Consistent marginals for a spin-½ Heisenberg strip with three sites, one square and three pentagons per cell

Each cell n ∈ ℤ has spins aₙ, bₙ and cₙ of length ½ (ħ = 1), and

H = Σₙ [aₙ·bₙ + bₙ·cₙ₊₁ + aₙ·cₙ + cₙ·aₙ₊₁ + cₙ·aₙ₊₂].

Bound the ground-state energy per cell, e, by requiring a cluster's density matrix to look translation invariant.

Gaps and percentages come from the printed, rounded numbers, unless stated otherwise.

On the consecutive sites b₁, c₁, a₂, b₂, c₂, a₃ (written b₁…a₃), sharing each term equally among its copies gives

K = a₂·b₂ + b₁·c₂ + a₂·c₂ + (1/2) (c₁·a₂ + c₂·a₃) + c₁·a₃,

whose translates add up to H. The sectors of K begin at −(4 + √33)/4 ≈ −2.4361 for total spin 0 (5 multiplets), −1.860 for 1 (9), −0.75 for 2 (5) and 1.25 for 3 (1). So e ≥ −2.437 (bounds are verified and rounded outwards). Averaged over translations, the true state has the same reduced density matrix (marginal) on b₁c₁a₂ and b₂c₂a₃, and minimizing ⟨K⟩ under that condition raises the bound to −2.25. To see what matters, each row below requires one more operator to have the same mean on all its copies in the cluster. Each was picked for its gain and simplicity, from up to 13 tried at that step.

operator | copies' means in the previous optimal density matrix | e ≥ | part of the full gain so far
bₙ·cₙ | −0.14, 0.19 | −2.288 | 80%
cₙ·aₙ₊₁ | −0.10, 0.04 | −2.25 | 100%

The multipliers of these conditions add terms that cancel between translates. Rounded, they give the certificate

K′ = a₂·b₂ + b₁·c₂ + a₂·c₂ + c₂·a₃ + c₁·a₃ − b₁·c₁ + b₂·c₂.

The sectors of K′ begin at −2.25 for total spin 0, −1.868 for 1, −1.265 for 2 and 1.25 for 3. So e ≥ −2.25.

On c₁…c₃, equal shares give −2.130, and equal marginals on c₁…c₂ and c₂…c₃ give −1.796.

operator | copies' means in the previous optimal density matrix | e ≥ | part of the full gain so far | lost if only this row is dropped (from unrounded values)
aₙ·cₙ | −0.61, −0.05 | −1.931 | 60% | 29%
aₙ·bₙ | 0.02, −0.40 | −1.859 | 81% | under 0.1%
cₙ·bₙ₊₁ | −0.04, 0.22 | −1.836 | 88% | 6%
bₙ·cₙ | −0.16, −0.01 | −1.829 | 90% | 7%
cₙ·cₙ₊₁ | 0.152, 0.087 | −1.824 | 92% | 7%
cₙ·aₙ₊₁ | −0.451, −0.403 | −1.817 | 94% | 5%
(cₙ·bₙ₊₁)(aₙ₊₁·cₙ₊₁) | 0.001, 0.054 | −1.802 | 98% | 5%

Rounded, the multipliers of these conditions give

K″ = 0.5 a₂·b₂ + 0.5 a₃·b₃ + b₂·c₃ + 0.1 a₂·c₂ + 0.9 a₃·c₃ + 0.1 c₁·a₂ + 0.9 c₂·a₃ + c₁·a₃ − 0.2 c₁·b₂ + 0.2 c₂·b₃ − 0.2 b₂·c₂ + 0.2 b₃·c₃ + 0.5 c₁·c₂ − 0.5 c₂·c₃ − 0.5 (c₁·b₂)(a₂·c₂) + 0.5 (c₂·b₃)(a₃·c₃).

The sectors of K″ begin at −1.818 for total spin ½, −1.780 for 3/2, −0.973 for 5/2 and 1.25 for 7/2. So e ≥ −1.818. The last row's −1.802 uses the multipliers before rounding, and the full −1.796 uses all the conditions, in separate certificates.

Matrix-product states of bond dimension χ give e ≤ −1.203 (χ = 2), −1.350 (χ = 4), −1.451 (χ = 8), −1.490 (χ = 16) and −1.504 (χ = 32). The best product state found has −0.981, so the correlation energy is about 0.523. The table's three lower bounds impose no condition, equal means for the terms of H, and equal marginals. The gap from the third to −1.504 is given relative to the correlation energy.

best cluster tried of each length | states | no condition | terms of H | marginals | gap | time
b₁…a₃ | 64 | −2.437 | −2.437 | −2.25 | 143% | 0.06 s
c₁…c₃ | 128 | −2.130 | −1.854 | −1.796 | 56% | 0.06 s
c₁…a₄ | 256 | −1.998 | −1.794 | −1.741 | 45% | 0.06 s
b₁…a₄ | 512 | −1.784 | −1.735 | −1.634 | 25% | 0.1 s
b₁…b₄ | 1024 | −1.865 | −1.721 | −1.601 | 19% | 0.3 s
a₁…b₄ | 2048 | −1.763 | −1.664 | −1.572 | 13% | 1 s
c₁…b₅ | 4096 | −1.885 | −1.641 | −1.558 | 10% | 9 s

Hence −1.558 ≤ e ≤ −1.504. The lower bound comes from the marginals on c₁…b₅, by a separate certificate that is not printed. On c₁…b₅, operators outside H close 61% of the gap left at −1.641.

uncertified mean | optimum on 6 spins | on 12 | trial state
aₙ·bₙ | −0.750 | −0.410 | −0.376
bₙ·cₙ₊₁ | −0.750 | −0.428 | −0.375
aₙ·cₙ | 0.000 | −0.124 | −0.138
cₙ·aₙ₊₁ | 0.000 | −0.258 | −0.356
cₙ·aₙ₊₂ | −0.750 | −0.338 | −0.259
bₙ·cₙ | 0.000 | −0.009 | −0.014

The optimum has entropy under 0.01 bits on b₁…a₃ but 3.00 on b₁c₁a₂, a drop that no translation-invariant state can have. On c₁…b₅ the drop is 0.75 bits.